The equation of state of the Hubbard model on the dimerized zigzag ladder

Spin-½ electrons move on an infinite one-dimensional lattice with sites A and B in each cell. Each cell's bonds, with the far end's cell offset in brackets, are of three types:
  α (strong): A–B, with t = 1
  β (weak): B–A(1), with t = 0.5
  γ (second neighbours): A–A(1), B–B(1), with t = −0.5
Each site has four bonds.

  H = −Σ_bonds t T_ij + Σ_sites U d_i,

with T_ij = Σ_σ (c†_iσ c_jσ + h.c.), n_i = n_i↑ + n_i↓ and d_i = n_i↑ n_i↓. Here U = 5. Let e(n) be the ground-state energy per site at n electrons per site. What do bounds on it prove about the chemical potential, the charge gap at n = 1/2 and phase separation?

Bounds are rounded outwards (lower ones down, upper ones up), and the lines' intercepts down; a tiny safety margin can shift even round values. Percentages come from the printed numbers.

Lower bounds come from Anderson's argument. In a symmetry-averaged state equivalent terms have equal means, so one cell of H − μ Σ n_i has the same mean as any cluster operator h with the same total coefficient for each type of term. That mean is at least the lowest level of h over all particle numbers. All sites are equivalent. The coefficients are optimized on the sites A0 B0 A1 B1, and then on A0 B0 A1 B1 A2 B2 A3 B3, there with T_ij and S_i·S_j allowed on further pairs (S_i the spin at i), in 7 s a point. Sites are named by position, so B1 is site B of cell 1. Upper bounds are from matrix-product states of bond dimension up to 56. The gap between the two is given relative to the energy that the upper bound gains over uncorrelated sites, filled at random so as to minimize just the on-site terms.

At n = 1/2, with sites numbered from 1 as listed, the coefficients on four sites, at μ = −0.71, round to
  h = −(T_12 + T_34)/2 − 0.5 T_23 + (T_13 + T_24)/2 + 8.56(d_1 + d_4)/2 + 1.44(d_2 + d_3)/2 + 0.71(n_1 + n_4)/2 + 0.71(n_2 + n_3)/2.
With 0, 1, 2, … electrons the lowest levels are about 0.00, −0.43, −0.571, −0.568, −0.23, 0.93, 3.22, 7.91, 12.84. The proved minimum gives e ≥ [−0.5708 − 0.71]/2 = −0.6404.

The table's other lower bounds, including all those on 8 sites, come from separate certificates that are not shown. Unless stated otherwise, what follows uses the better lower bound in each row. Each certificate holds at every density, as a line of slope μ below e(n).
n | lower bound, 4 sites | lower bound, 8 sites | upper bound | uncorrelated sites | gap | the better bound's line
1/4 | −0.3751 | −0.3610 | −0.3514 | 0 | 2.7% | −0.0615 − 1.198n
1/2 | −0.6404 | −0.6012 | −0.5814 | 0 | 3.4% | −0.3052 − 0.592n
3/4 | −0.7345 | −0.6142 | −0.5872 | 0 | 4.6% | −0.9067 + 0.39n
1 | −0.4611 | −0.4041 | −0.4018 | 0 | 0.57% | −2.4221 + 2.018n
7/6 | 0.0881 | 0.1676 | 0.1899 | 0.8333 | 3.5% | −3.9683 + 3.545n
5/4 | 0.3641 | 0.4698 | 0.5108 | 1.2500 | 5.5% | −4.3352 + 3.844n
3/2 | 1.4394 | 1.6263 | 1.6744 | 2.5000 | 5.8% | −6.3177 + 5.296n
5/3 | 2.5621 | 2.6234 | 2.6517 | 3.3333 | 4.2% | −7.9733 + 6.358n
7/4 | 3.1249 | 3.1641 | 3.1971 | 3.7500 | 6.0% | −9.0457 + 6.977n
Exactly, e(0) = 0 and e(2) = 5.

Since e is convex, its slopes on either side of n lie between those of any chords to a lower and a higher density. The best chords give:
  n = 1/4: μ ≥ (−0.3610 − 0)/0.25 ≥ −1.45 and μ ≤ (−0.5814 + 0.3610)/0.25 ≤ −0.88
  n = 1/2: μ ≥ (−0.6012 + 0.3514)/0.25 ≥ −1.00 and μ ≤ (−0.5872 + 0.6012)/0.25 ≤ 0.06
  n = 3/4: μ ≥ (−0.6142 + 0.5814)/0.25 ≥ −0.14 and μ ≤ (−0.4018 + 0.6142)/0.25 ≤ 0.85
  n = 1: μ ≥ (−0.4041 + 0.5872)/0.25 ≥ 0.73 and μ ≤ (0.1899 + 0.4041)/(1/6) ≤ 3.57
  n = 7/6: μ ≥ (0.1676 + 0.4018)/(1/6) ≥ 3.41 and μ ≤ (0.5108 − 0.1676)/(1/12) ≤ 4.12
  n = 5/4: μ ≥ (0.4698 + 0.4018)/0.25 ≥ 3.48 and μ ≤ (1.6744 − 0.4698)/0.25 ≤ 4.82
  n = 3/2: μ ≥ (1.6263 − 0.5108)/0.25 ≥ 4.46 and μ ≤ (2.6517 − 1.6263)/(1/6) ≤ 6.16
  n = 5/3: μ ≥ (2.6234 − 1.6744)/(1/6) ≥ 5.69 and μ ≤ (3.1971 − 2.6234)/(1/12) ≤ 6.89
  n = 7/4: μ ≥ (3.1641 − 2.6517)/(1/12) ≥ 6.14 and μ ≤ (5 − 3.1641)/0.25 ≤ 7.35
The charge gap at n = 1/2, the jump of the slope, is at most 0.06 + 1.00 = 1.06. Chords cannot show that it is positive.

If two densities coexist, e is linear between them. That rules out these pairs, and any that enclose them:
  0 and 1/2: mixed with weights 1/2 and 1/2, they have energy at least −0.3006, but e(1/4) ≤ −0.3514;
  1/4 and 3/4: mixed with weights 1/2 and 1/2, they have energy at least −0.4876, but e(1/2) ≤ −0.5814;
  1/2 and 1: mixed with weights 1/2 and 1/2, they have energy at least −0.5027, but e(3/4) ≤ −0.5872;
  3/4 and 7/6: mixed with weights 2/5 and 3/5, they have energy at least −0.1452, but e(1) ≤ −0.4018;
  7/6 and 3/2: mixed with weights 3/4 and 1/4, they have energy at least 0.5322, but e(5/4) ≤ 0.5108;
  5/4 and 5/3: mixed with weights 2/5 and 3/5, they have energy at least 1.7619, but e(3/2) ≤ 1.6744;
  5/3 and 2: mixed with weights 3/4 and 1/4, they have energy at least 3.2175, but e(7/4) ≤ 3.1971.

At a given μ the density minimizes e − μn. A line a + sn and a trial value Φ of e − μn then require a + (s − μ)n ≤ Φ.
  At μ = 0.5 the state with n = 3/4 reaches −0.9622, so n ≥ (−0.9622 + 0.3052)/(−0.592 − 0.5) ≥ 0.60 and n ≤ (−0.9622 + 2.4221)/(2.018 − 0.5) ≤ 0.97.
  At μ = 2 the state with n = 1 reaches −2.4018, so n ≥ (−2.4018 + 0.9067)/(0.39 − 2) ≥ 0.92 and n ≤ (−2.4018 + 3.9683)/(3.545 − 2) ≤ 1.02.
  At μ = 3.5 the state with n = 1 reaches −3.9018, so n ≥ (−3.9018 + 2.4221)/(2.018 − 3.5) ≥ 0.99 and n ≤ (−3.9018 + 4.3352)/(3.844 − 3.5) ≤ 1.26.
  At μ = 5.5 the state with n = 3/2 reaches −6.5756, so n ≥ (−6.5756 + 4.3352)/(3.844 − 5.5) ≥ 1.35 and n ≤ (−6.5756 + 7.9733)/(6.358 − 5.5) ≤ 1.63.